A particle in a wavy disc with the harmonics 3 and 5

A hard wall follows (1.25ρ cos t, ρ sin t), with ρ = 1 + 0.1 cos 3t − 0.1 cos 5t. Bound the lowest eigenvalue λ of the continuum −∇² inside.

Bounds, including those on the sums u and v, are rounded outwards (lower ones down, upper ones up). Percentages come from the printed bounds.

The area is 1.2625π, so Faber–Krahn gives λ ≥ 4.580. In polar coordinates, these two sums solve −∇²ψ = k²ψ exactly, for k = 2.16 and 2.36:

u = J₀(2.16r) − 0.09 J₁(2.16r) cos θ + 0.33 J₂(2.16r) cos 2θ + 0.91 J₃(2.16r) cos 3θ − 0.04 J₄(2.16r) cos 4θ − 6.9 J₅(2.16r) cos 5θ
v = J₀(2.36r) − 0.12 J₁(2.36r) cos θ + 0.42 J₂(2.36r) cos 2θ + 0.73 J₃(2.36r) cos 3θ + 0.18 J₄(2.36r) cos 4θ − 4.2 J₅(2.36r) cos 5θ

Along the part of the wall that symmetry doesn't repeat, with each term rounded to three decimals and left out if that gives zero:

t | r, θ | u on the wall | v on the wall
0° | 1.250, 0.0° | −0.142 − 0.040 + 0.155 + 0.231 − 0.004 − 0.189 = 0.011 | −0.243 − 0.043 + 0.204 + 0.219 + 0.023 − 0.168 = −0.008
15° | 1.290, 12.1° | −0.180 − 0.036 + 0.144 + 0.198 − 0.003 − 0.107 = 0.016 | −0.275 − 0.038 + 0.186 + 0.186 + 0.017 − 0.095 = −0.019
30° | 1.296, 24.8° | −0.185 − 0.034 + 0.102 + 0.067 + 0.001 + 0.123 = 0.074 | −0.279 − 0.035 + 0.132 + 0.063 − 0.004 + 0.109 = −0.014
45° | 1.132, 38.7° | −0.021 − 0.036 + 0.032 − 0.082 + 0.002 + 0.119 = 0.014 | −0.130 − 0.042 + 0.043 − 0.080 − 0.015 + 0.107 = −0.117
60° | 0.908, 54.2° | 0.247 − 0.030 − 0.036 − 0.107 + 0.001 − 0.001 = 0.074 | 0.143 − 0.040 − 0.051 − 0.106 − 0.006 − 0.001 = −0.061
75° | 0.848, 71.5° | 0.321 − 0.017 − 0.083 − 0.078 − 0.032 = 0.111 | 0.223 − 0.022 − 0.118 − 0.078 + 0.002 − 0.030 = −0.023
90° | 1.000, 90.0° | 0.133 − 0.128 − 0.002 = 0.003 | 0.023 − 0.178 + 0.011 = −0.144
105° | 1.189, 108.5° | −0.082 + 0.014 − 0.120 + 0.172 − 0.001 + 0.152 = 0.135 | −0.188 + 0.016 − 0.160 + 0.165 + 0.005 + 0.136 = −0.026
120° | 1.228, 125.8° | −0.121 + 0.024 − 0.048 + 0.213 + 0.003 + 0.003 = 0.074 | −0.224 + 0.026 − 0.064 + 0.203 − 0.017 + 0.002 = −0.074
135° | 1.132, 141.3° | −0.021 + 0.036 + 0.032 + 0.082 + 0.002 − 0.119 = 0.012 | −0.130 + 0.042 + 0.043 + 0.080 − 0.015 − 0.107 = −0.087
150° | 1.089, 155.2° | 0.027 + 0.043 + 0.091 − 0.046 − 0.057 = 0.058 | −0.083 + 0.052 + 0.124 − 0.045 − 0.002 − 0.052 = −0.006
165° | 1.179, 167.9° | −0.072 + 0.043 + 0.136 − 0.165 − 0.002 + 0.072 = 0.012 | −0.178 + 0.049 + 0.183 − 0.159 + 0.013 + 0.065 = −0.027
180° | 1.250, 180.0° | −0.142 + 0.040 + 0.155 − 0.231 − 0.004 + 0.189 = 0.007 | −0.243 + 0.043 + 0.204 − 0.219 + 0.023 + 0.168 = −0.024

A fine grid with a bound on the second derivative proves u ≥ 0.0027 and v ≤ −0.0047 on the whole wall. As v(0) = 1, a nodal domain of v lies inside, so λ ≤ 2.36² = 5.5696. If u were negative somewhere inside, that nodal domain would have the level 2.16², and so by Faber–Krahn an area of at least 1.239π. For r ≤ 0.2, |Jₘ(x)| ≤ (x/2)ᵐ/m! gives u ≥ J₀(0.432) − 0.029 > 0. The remaining area 1.2225π is too small. So u is positive, and by Barta λ ≥ 2.16² = 4.6656. Linear programs for the coefficients, which must leave a margin for the gaps in the grid, give:

highest order | lower | upper | gap/upper | time
0 | 3.36 | 8.19 | 59% | 0.2 s
1 | 3.52 | 6.85 | 49% | 0.4 s
2 | 3.62 | 6.57 | 45% | 0.4 s
4 | 4.07 | 6.00 | 32% | 0.5 s
7 | 4.70 | 5.52 | 15% | 0.8 s
11 | 4.91 | 5.28 | 7.0% | 1.1 s
17 | 5.00 | 5.18 | 3.5% | 1.5 s

The best lower bound, 5.00, beats Faber–Krahn by 9.2%.